Bounds on ground-state correlations in the Kondo–Hubbard model on the two-leg ladder at n = 1

Spin-½ electrons move on an infinite one-dimensional lattice with sites A and B in each cell. Each site i also has a localized spin ½, labelled i′. Each cell's bonds, with the far end's cell offset in brackets, are of two types:
  α (legs): A–A(1), B–B(1), with t = 1
  β (rungs): A–B, with t = 0.7
Each site has three bonds.

  H = −Σ_bonds t T_ij + Σ_sites [(U/2) q_i² + J_K S_i·S_i′],

with T_ij = Σ_σ (c†_iσ c_jσ + h.c.), q_i = n_i − 1 and S_i the spin at i. Here U = 1 and J_K = 2. There is n = 1 electron per site, and e is the ground-state energy per site. What can be proved about ⟨S(A0)·S(A0′)⟩ and ⟨q(A0)²⟩ and about other local means, in any ground state averaged over the translations and point symmetries of H? Sites are named by position, so B1 is site B of cell 1.

Bounds and proved ranges are rounded outwards (lower ends down, upper ends up). Percentages and ratios come from the printed numbers.

Averaging also over spin rotations and the particle–hole symmetry changes none of the means bounded here. The state's expectation values (moments) have the given density, and obey four more kinds of constraint. Minimizing and maximizing a mean over all symmetric moments that do so is a semidefinite program, whose dual certifies the range.

Positivity: ⟨O†O⟩ ≥ 0 for every O on one bond, and for all linear combinations of the following. Operators are taken from windows: those of radius 0 to 3, counted in bonds, around the sites A0 B0 hold 2, 6, 10 and 14 sites. The largest supplies c_i; {b_i, S_i′ c_i}. That of radius 1 supplies S_i; {n_i, n_i², S_i S_i′}; c_i c_i; c†_i c_j; c_i c_j; q_i c_j; S_i c_j; c†_i c_j c_j; S_i S_j; q_i c_l. Here a pair i, j is a bond; l is two bonds from i; b_iσ = (2n_i,−σ − 1)c_iσ. Adjoints and all spin components are included, and an index may be primed. These involve 769 moments and give e ≥ −1.8616.

Energy: a ground state lies below every trial state. Uncorrelated sites, filled at random so as to minimize just the on-site terms, have energy −1.5. A Fermi sea among frozen local spins (hardly any net spin) gives e ≤ −1.2988. Matrix-product states of bond dimension 16, 40 and 100 give e ≤ −1.7880, −1.8238 and −1.8294. So the moments' energy is held below −1.8294.

Stationarity: ⟨[H, O]⟩ = 0 for every number-conserving O. A search among O of low degree gave 13 independent equations with no new moments, raising the bound to −1.8598.

Stability: the state is a ground state of H − μN for some chemical potential μ, so ⟨O†[H − μN, O]⟩ ≥ 0. This is imposed for linear combinations of one-site operators from the window of radius 1. Particle–hole symmetry allows μ = 0, so they may add or remove particles. For Hermitian O it is the sum rule ⟨[O, [H, O]]⟩ ≥ 0:
  O = q(A0) gives 0.7⟨T(A0,B0)⟩ + 2⟨T(A0,A1)⟩ ≥ 0;
  O = Sᶻ(A0) gives −(4/3)⟨S(A0)·S(A0′)⟩ + 0.175⟨T(A0,B0)⟩ + 0.5⟨T(A0,A1)⟩ ≥ 0.

The table has the proved ranges as constraints are added, and then as some are weakened again.
constraints | ⟨S(A0)·S(A0′)⟩ | ⟨q(A0)²⟩ | seconds
single bonds and energy | −0.737 to 0.162 | 0.014 to 0.793 | 0.1
positivity and energy | −0.668 to −0.488 | 0.083 to 0.242 | 5
+ stationarity | −0.637 to −0.529 | 0.125 to 0.199 | 5
+ stability | −0.637 to −0.529 | 0.125 to 0.199 | 5
all four, with the mean-field ceiling −1.2988 | −0.657 to −0.154 | 0.091 to 0.541 | 5
no energy ceiling | −0.657 to −0.146 | 0.091 to 0.549 | 4
no energy ceiling and no stability | −0.662 to 0.250 | 0.000 to 1.000 | 4
For ⟨S(A0)·S(A0′)⟩, stationarity narrows the range by 40%. With no ceiling it is 4.7 times as wide, and there stability cuts 44% of the range. For ⟨q(A0)²⟩, stationarity narrows the range by 53%. With no ceiling it is 6.2 times as wide, and there stability cuts 54% of the range.

With all constraints, and P_ij = c†_i↑ c†_i↓ c_j↓ c_j↑ + h.c., the proved ranges are these, beside uncertified values.
mean | bonds apart | proved range | best trial state | mean field
⟨q(A0)²⟩ | 0 | 0.125 to 0.199 | 0.144 | 0.338
⟨T(A0,B0)⟩ | 1 | 0.214 to 0.507 | 0.332 | 0.478
⟨T(A0,A1)⟩ | 1 | 0.493 to 0.719 | 0.556 | 1.015
⟨S(A0)·S(A0′)⟩ | 0 | −0.637 to −0.529 | −0.615 | −0.142
⟨S(A0)·S(B0)⟩ | 1 | −0.118 to 0.057 | −0.030 | −0.103
⟨S(A0)·S(A1)⟩ | 1 | −0.145 to −0.015 | −0.071 | −0.178
⟨S(A0′)·S(A1′)⟩ | 1 | −0.260 to 0.011 | −0.128 | −0.250
⟨S(A0′)·S(B0′)⟩ | 1 | −0.278 to 0.107 | −0.057 | −0.250
⟨S(A0′)·S(B1′)⟩ | 2 | −0.274 to 0.250 | 0.020 | 0.250
⟨S(A0)·S(A2)⟩ | 2 | −0.204 to 0.217 | 0.008 | 0.082
⟨q(A0) q(A1)⟩ | 1 | −0.103 to −0.022 | −0.054 | −0.129
⟨q(A0) q(B0)⟩ | 1 | −0.061 to 0.019 | −0.021 | −0.029
⟨q(A0) q(A2)⟩ | 2 | −0.073 to 0.071 | −0.003 | −0.005
⟨q(A0) q(B1)⟩ | 2 | −0.047 to 0.038 | −0.003 | −0.006
⟨P(A0,A1)⟩ | 1 | 0.023 to 0.097 | 0.054 | 0.129
⟨P(A0,B0)⟩ | 1 | −0.025 to 0.070 | 0.021 | 0.029

The sign of the spin correlation is antiferromagnetic for ⟨S(A0)·S(A0′)⟩ and ⟨S(A0)·S(A1)⟩, and left open for ⟨S(A0)·S(B0)⟩, ⟨S(A0′)·S(A1′)⟩, ⟨S(A0′)·S(B0′)⟩, ⟨S(A0′)·S(B1′)⟩ and ⟨S(A0)·S(A2)⟩. The ranges exclude the mean-field value of ⟨q(A0)²⟩, ⟨T(A0,A1)⟩, ⟨S(A0)·S(A0′)⟩, ⟨S(A0)·S(A1)⟩, ⟨q(A0) q(A1)⟩ and ⟨P(A0,A1)⟩. The energy itself is known to 9.2% of the 0.3294 gained over the uncorrelated sites: −1.8598 ≤ e ≤ −1.8294.